A strict-correlation bound on the ground state of six electrons hopping on 12 sites of a simple cubic lattice

A finite lattice model has six spin-polarized electrons, at most one per site. The sites are A (1,0,0), B (2,0,0), C (1,0,1), D (2,0,1), E (1,1,1), F (2,1,1), G (3,1,1), H (1,2,1), J (0,0,2), K (1,0,2), L (2,0,2), M (3,1,2). The Coulomb pair energy 120/r is rounded to w = 120, 85, 69, 60, 54, 49, 42, 40, 38, 36 at squared distances r² = 1, 2, 3, 4, 5, 6, 8, 9, 10, 11. A trap 6r² around D gives the rounded site energies v = A 12, B 6, C 6, D 0, E 12, F 6, G 12, H 30, J 30, K 12, L 6, M 18. With n_i counting the particles on site i, the Hamiltonian is Ĥ = T + Σ v_i n_i + W, where W is the total repulsion and T hops with amplitude −t = −5 along the bonds AB, AC, BD, CD, CE, CK, DF, DL, EF, EH, FG, GM, JK, KL. E₀ is its lowest eigenvalue.

Bounds are rounded outwards (lower ones down, upper ones up). Gaps come from the printed numbers.

The pair energies are
    B   C   D   E   F   G   H  J   K   L   M
A 120 120  85  85  69  49  54 54  60  54  40
B      85 120  69  85  69  49 42  54  60  49
C         120 120  85  54  60 85 120  85  49
D              85 120  85  54 54  85 120  69
E                 120  60 120 69  85  69  54
F                     120  85 49  69  85  85
G                          54 36  49  69 120
H                             49  54  49  49
J                                120  60  38
K                                    120  54
L                                         85

Upper bounds. Without hopping, the best configuration (list of occupied sites) is ABHJLM, with repulsion 852 and site energy 102, so E₀ ≤ 954. A trial vector from diagonalizing 924 states gives E₀ ≤ 949.180, with ⟨n⟩ = A 0.98, B 0.99, C 0.02, D 0.01, E 0.004, F 0.0005, G 0.15, H 1.00, J 1.00, K 0.02, L 0.98, M 0.85. Gaps are relative to the 4.820 that hopping gains.

Lower bounds. For any potential u, Ĥ = (T + Σ (v_i + u_i) n_i) + (W − Σ u_i n_i). The first part describes free fermions, and is at least the sum of its lowest filled levels, which are rounded down here. The second is classical, and is at least its minimum over the 924 configurations.
1. Take u = 0. The filled levels sum to −9.146 + 1.422 + 2.496 + 3.063 + 8.011 + 10.838 = 16.684. The classical minimum is 852, at ABHJLM. So E₀ ≥ 868.684 (gap 1670%).
2. Take u = −v, which leaves bare hopping. The filled levels sum to −14.181 − 8.148 − 6.167 − 5.724 − 3.428 + 0.000 = −37.648. The classical minimum is 852 + 102 = 954, at ABHJLM. So E₀ ≥ 916.352 (gap 681%).
3. Take the mean field of the trial occupations, Σ_{j≠i} w_ij ⟨n_j⟩, rounded and shifted: u = (81, 79, 239, 259, 223, 219, 134, 7, 0, 216, 65, 34). The filled levels sum to 29.873 + 36.873 + 51.734 + 70.706 + 82.450 + 95.242 = 366.878. The classical minimum is 1377 − 1290 = 87, at CDEFGK. So E₀ ≥ 453.878 (gap 10276%).
4. Maximize over u, which is Kohn–Sham theory with the strictly correlated functional, and round: u = (38, 46, 76, 88, 94, 91, 42, 7, 0, 71, 46, 26). The filled levels sum to 29.517 + 36.634 + 41.859 + 45.105 + 50.550 + 55.388 = 259.053. The classical minimum is 868 − 179 = 689, at ABGHJL (tied with ABHJLM, ADGHJM, ADGHKM, ADHJKM, BCGHJL, BEGHJL and BEGJKM). So E₀ ≥ 948.053 (gap 23%).

Before u is rounded, mixtures of the free ground states and of the classical minima share one density, A 0.97, B 0.96, C 0.03, D 0.04, E 0.01, F 0.003, G 0.18, H 0.99, J 0.99, K 0.03, L 0.96, M 0.85 (uncertified; rounding makes them total 6.01). The gap of 1.127 has two sources: the trial vector lies 0.434 above step 4's sum of levels and 0.693 above its classical minimum. Eight of the vector's likeliest configurations are
configuration | repulsion W | Σu | W − Σu above its minimum | probability
ABHJLM | 852 | 163 | 0 | 0.806
ABGHJL | 868 | 179 | 0 | 0.141
BCHJLM | 894 | 201 | 4 | 0.016
ABHJKM | 886 | 188 | 9 | 0.012
ADHJLM | 914 | 205 | 20 | 0.0063
ABDHJM | 926 | 205 | 32 | 0.0042
ABEJLM | 948 | 250 | 9 | 0.0033
BCGHJL | 906 | 217 | 0 | 0.0032

Changing the hopping, with u optimized anew and each gap relative to that hopping's gain:
t | E₀ ≥, with u = 0 | E₀ ≥, best u | E₀ ≤ | gap
2 | 883.6 | 953.007 | 953.173 | 20%
5 | 868.6 | 948.053 | 949.180 | 23%
8 | 850.5 | 939.61 | 942.62 | 26%
20 | 768.8 | 883.51 | 898.87 | 28%
80 | 322.9 | 476.63 | 517.21 | 9.3%
200 | −579.5 | −410.69 | −360.12 | 3.8%